Density-matrix bounds for selenium dioxide (SeO₂) as O1–Se–O2 bends, (12e, 9o)

The model geometry is C2v, with these bond lengths in Å: each Se–O 1.60. Angle: O1–Se–O2 115°. From there the angle O1–Se–O2 is set to θ = 90°, 105°, 120°, 135°, 150°, 165° and 180°. At each point H is the Coulomb Hamiltonian of 12 electrons in the 9 natural orbitals of a ¹A₁ CASSCF/cc-pVDZ solution, with 19 inner orbitals (10 a₁, 1 a₂, 3 b₁, 5 b₂) kept full. This finite model is defined by its integrals in double precision, and its lower bounds say nothing about the continuum.

Orbitals at 120° (C2v labels; main atomic weights):
1 (b₂): σ(Se–O); O 2p 77%, Se 4p 21%
2 (a₁): in-plane π(Se–O); O 2p 72%, Se 4p 15%
3 (b₁): π(Se–O); Se 4p 51%, O 2p 48%
4 (a₁): in-plane π*(Se–O); O 2p 67%, Se 4p 25%
5 (b₂): σ(Se–O); O 2p 91%
6 (a₂): nonbonding π; O 2p 98%
7 (b₁): π*(Se–O); O 2p 51%, Se 4p 47%
8 (a₁): σ*(Se–O); Se 4p 39%, O 2p 35%
9 (b₂): σ*(Se–O); Se 4p 59%, O 2p 24%

E(θ) is H's lowest singlet eigenvalue, in millihartree (mEh) from −2549.392 hartree. The correlation energy will mean its depth below the restricted Hartree–Fock solution of H that is reached from Φ, the closed-shell determinant of these orbitals with most weight in that state. How do the lower bounds hold up along this path, and do MP2 or coupled cluster fall below them?

Energy bounds are rounded outwards (lower ones down, upper ones up), and MP2, CCSD and CCSD(T) energies towards E. The bounds' gaps, and the percentages that follow, come from the printed numbers.

⟨H⟩ is linear in the one- and two-electron density matrices (the moments), so its minimum under conditions that every state obeys is a lower bound, here certified in interval arithmetic. The minimizing moments are called the optimum. With annihilators a, occupations n = a†a and their total N, ⟨B†B⟩ ≥ 0 for any linear combination B of monomials aa (D), a†a† (Q) or a†a (G). For aaa (T1) or a†aa (T2), the three-electron terms cancel in ⟨B†B + BB†⟩ ≥ 0. The moments are spin-invariant, and obey the sum rules ⟨X(N − 12)⟩ = ⟨XS_z⟩ = 0 for X = 1 or a†a.

Full CI gives the trial state Ψ (¹A₁), which is numerically exact, so the gaps below are the lower bounds' own slack.
θ | natural occupations | weight of Φ | correlation energy | E ≤
90° | 1.99 1.98 1.97 1.96 1.96 1.87 0.16 0.06 0.05 | 0.87 | 167 | −134.187
105° | 1.99 1.98 1.97 1.96 1.96 1.89 0.14 0.05 0.05 | 0.88 | 164 | −167.687
120° | 1.99 1.98 1.97 1.97 1.95 1.90 0.13 0.06 0.04 | 0.89 | 165 | −172.382
135° | 1.99 1.98 1.97 1.97 1.94 1.90 0.13 0.08 0.04 | 0.88 | 170 | −156.672
150° | 1.99 1.97 1.97 1.97 1.93 1.90 0.14 0.10 0.04 | 0.87 | 179 | −126.174
165° | 1.99 1.97 1.96 1.96 1.91 1.89 0.15 0.13 0.04 | 0.85 | 197 | −88.610
180° | 1.99 1.96 1.96 1.94 1.89 1.89 0.16 0.16 0.04 | 0.83 | 214 | −67.66

Lower bounds, with each gap as a share of the correlation energy:
θ | DQ | DQG | DQG+T1 | DQG+T1+T2
90° | −1084 (569%) | −149.20 (9.0%) | −147.06 (7.7%) | −135.573 (0.83%)
105° | −1179 (617%) | −182.78 (9.2%) | −180.55 (7.8%) | −168.938 (0.76%)
120° | −1232 (642%) | −187.52 (9.2%) | −185.57 (8.0%) | −173.605 (0.74%)
135° | −1262 (650%) | −172.60 (9.4%) | −170.64 (8.2%) | −157.968 (0.76%)
150° | −1288 (649%) | −143.60 (9.7%) | −141.39 (8.5%) | −127.671 (0.84%)
165° | −1322 (626%) | −108.08 (9.9%) | −105.49 (8.6%) | −90.535 (0.98%)
180° | −1346 (597%) | −88.4 (9.7%) | −85.58 (8.4%) | −70.07 (1.1%)
mean seconds | 0.1 | 0.2 | 0.5 | 4.3

Next is the DQG optimum, uncertified. An eigenvalue is the least value of a condition's mean square over B with coefficients of norm 1 (– if above −10⁻⁵).
θ | DQG gap | largest difference from Ψ's occupations | T1 eigenvalue | T2 eigenvalue | gap closed by T1
90° | 15.013 | 0.040 | −0.0060 | −0.010 | 14%
105° | 15.093 | 0.038 | −0.0062 | −0.011 | 15%
120° | 15.138 | 0.036 | −0.0067 | −0.011 | 13%
135° | 15.928 | 0.036 | −0.0078 | −0.013 | 12%
150° | 17.426 | 0.037 | −0.0090 | −0.015 | 13%
165° | 19.47 | 0.041 | −0.011 | −0.017 | 13%
180° | 20.74 | 0.039 | −0.011 | −0.020 | 14%

At 120°, Ψ has the leading weights |222222000⟩ 0.886, |222220200⟩ 0.030, |222211110⟩ 0.020 (digits are occupations of that point's natural orbitals, in order). The DQG optimum violates T2, for example on orbitals 2 [in-plane π(Se–O)], 3 [π(Se–O)], 5 [σ(Se–O)], 7 [π*(Se–O)] and 8 [σ*(Se–O)]. Take B₁ = a†₃↓a₅↑a₂↑ and B₂ = a†₇↓a₈↑a₅↑ (braces are anticommutators).
rounded mean of | Ψ | DQG
{B₁†, B₁} = n₂↑(1−n₃↓)n₅↑ + (1−n₂↑)n₃↓(1−n₅↑) = n₃↓ − n₂↑n₃↓ + n₂↑n₅↑ − n₃↓n₅↑ | 0.0122 | 0.0154
{B₂†, B₂} = n₅↑(1−n₇↓)n₈↑ + (1−n₅↑)n₇↓(1−n₈↑) | 0.0073 | 0.0002
{B₁†, B₂} = −[n₅↑ + (1−n₅↑)]a†₂↑a†₇↓a₈↑a₃↓ = −a†₂↑a†₇↓a₈↑a₃↓ | 0.0055 | 0.0062
In the last column the cross term's size exceeds the Cauchy–Schwarz limit √(0.0154×0.0002) = 0.0018. For B = B₁ − 2B₂, ⟨B†B + BB†⟩ = 0.0154 + 4×0.0002 − 4×0.0062 = −0.0086, against 0.0194 in Ψ. Alone, this 2×2 block gives E ≥ −187.50, closing 0.1% of the gap.

That optimum also violates T1, for example on orbitals 2 [in-plane π(Se–O)], 4 [in-plane π*(Se–O)], 7 [π*(Se–O)] and 9 [σ*(Se–O)]. Take B₁ = a₉↑a₇↑a₂↑ and B₂ = a₉↑a₇↑a₄↑.
rounded mean of | Ψ | DQG
{B₁†, B₁} = n₂↑n₇↑n₉↑ + (1−n₂↑)(1−n₇↑)(1−n₉↑) = 1 − n₂↑ − n₇↑ − n₉↑ + n₂↑n₇↑ + n₂↑n₉↑ + n₇↑n₉↑ | 0.0100 | 0.0086
{B₂†, B₂} = n₄↑n₇↑n₉↑ + (1−n₄↑)(1−n₇↑)(1−n₉↑) | 0.0041 | 0.0030
{B₁†, B₂} = [n₇↑n₉↑ − (1−n₇↑)(1−n₉↑)]a†₂↑a₄↑ = −(1 − n₇↑ − n₉↑)a†₂↑a₄↑ | −0.0038 | −0.0057
In the last column the cross term's size exceeds the Cauchy–Schwarz limit √(0.0086×0.0030) = 0.0051. For B = B₁ + 2B₂, ⟨B†B + BB†⟩ = 0.0086 + 4×0.0030 − 4×0.0057 = −0.0022, against 0.0112 in Ψ. Alone, this 2×2 block gains next to nothing.

At 180°, where the DQG gap is largest in mEh, Ψ has the leading weights |222222000⟩ 0.831, |222211110⟩ 0.038, |222202020⟩ 0.021. The DQG optimum violates T1, for example on orbitals 1 [σ(Se–O)] and 4, 9 [σ*(Se–O)]. For B = a₉↑a₄↑a₁↑, {B†, B} = n₁↑n₄↑n₉↑ + (1−n₁↑)(1−n₄↑)(1−n₉↑) = 1 − n₁↑ − n₄↑ − n₉↑ + n₁↑n₄↑ + n₁↑n₉↑ + n₄↑n₉↑ has the mean 0.001 in Ψ, but −0.007 in that optimum. Alone, this inequality gives E ≥ −87.66, closing 3.6% of the gap.

That optimum also violates T2, for example on orbitals 4 [σ*(Se–O)], 8 [π*(Se–O)] and 9 [σ*(Se–O)]. Take B₁ = a†₄↓a₉↑a₈↑ and B₂ = a†₈↓a₉↑a₄↑.
rounded mean of | Ψ | DQG
{B₁†, B₁} = (1−n₄↓)n₈↑n₉↑ + n₄↓(1−n₈↑)(1−n₉↑) = n₄↓ − n₄↓n₈↑ − n₄↓n₉↑ + n₈↑n₉↑ | 0.890 | 0.878
{B₂†, B₂} = n₄↑(1−n₈↓)n₉↑ + (1−n₄↑)n₈↓(1−n₉↑) | 0.011 | 0.003
{B₁†, B₂} = −[n₉↑ + (1−n₉↑)]a†₈↑a†₈↓a₄↓a₄↑ = −a†₈↑a†₈↓a₄↓a₄↑ | 0.076 | 0.095
In the last column the cross term's size exceeds the Cauchy–Schwarz limit √(0.878×0.003) = 0.051. For B = B₁ − 7B₂, ⟨B†B + BB†⟩ = 0.878 + 49×0.003 − 14×0.095 = −0.305, against 0.365 in Ψ. Alone, this 2×2 block gives E ≥ −88.1, closing 1.4% of the gap.

MP2, CCSD (iterated from the CISD amplitudes) and CCSD(T) are floating-point values for the same H, on the restricted Hartree–Fock solution that Φ relaxes to. A value below a lower bound is marked with the first rung that shows it. A ? means that the printed bounds do not decide. Unmarked values lie above E.
θ | HOMO–LUMO gap (hartree) | MP2 | CCSD | CCSD(T)
90° | 0.49 | −122.2 | −119.3 | −134.222 ?
105° | 0.51 | −160.4 | −153.1 | −168.23 ?
120° | 0.52 | −167.4 | −157.1 | −173.23 ?
135° | 0.53 | −152.9 | −140.0 | −157.70 ?
150° | 0.53 | −123.6 | −107.0 | −127.42 ?
165° | 0.49 | −92.0 < DQG+T1+T2 | −65.0 | −90.7 < DQG+T1+T2
180° | 0.45 | −85.2 < DQG+T1+T2 | −39.3 | −71.9 < DQG+T1+T2
MP2 is below this H's exact energy at 165° and 180°, at 180° by at least −70.07 − (−85.2) = 15.13 mEh (7.1% of the correlation energy). CCSD(T) is below this H's exact energy at 165° and 180°, at 180° by at least −70.07 − (−71.9) = 1.83 mEh (0.86% of the correlation energy).

One point's lower bound and another's upper bound enclose E(180°) − E(120°), which the trial energies put at 104.722.
conditions | at least | at most | width over that
DQG | −88.4 − (−172.382) = 83.982 | −67.66 − (−187.52) = 119.86 | 34%
DQG+T1 | −85.58 − (−172.382) = 86.802 | −67.66 − (−185.57) = 117.91 | 30%
DQG+T1+T2 | −70.07 − (−172.382) = 102.312 | −67.66 − (−173.605) = 105.945 | 3.5%
DQG+T1+T2 proves that 120° is the lowest of these points in this orbital space, whereas DQG+T1 cannot rule out 105°.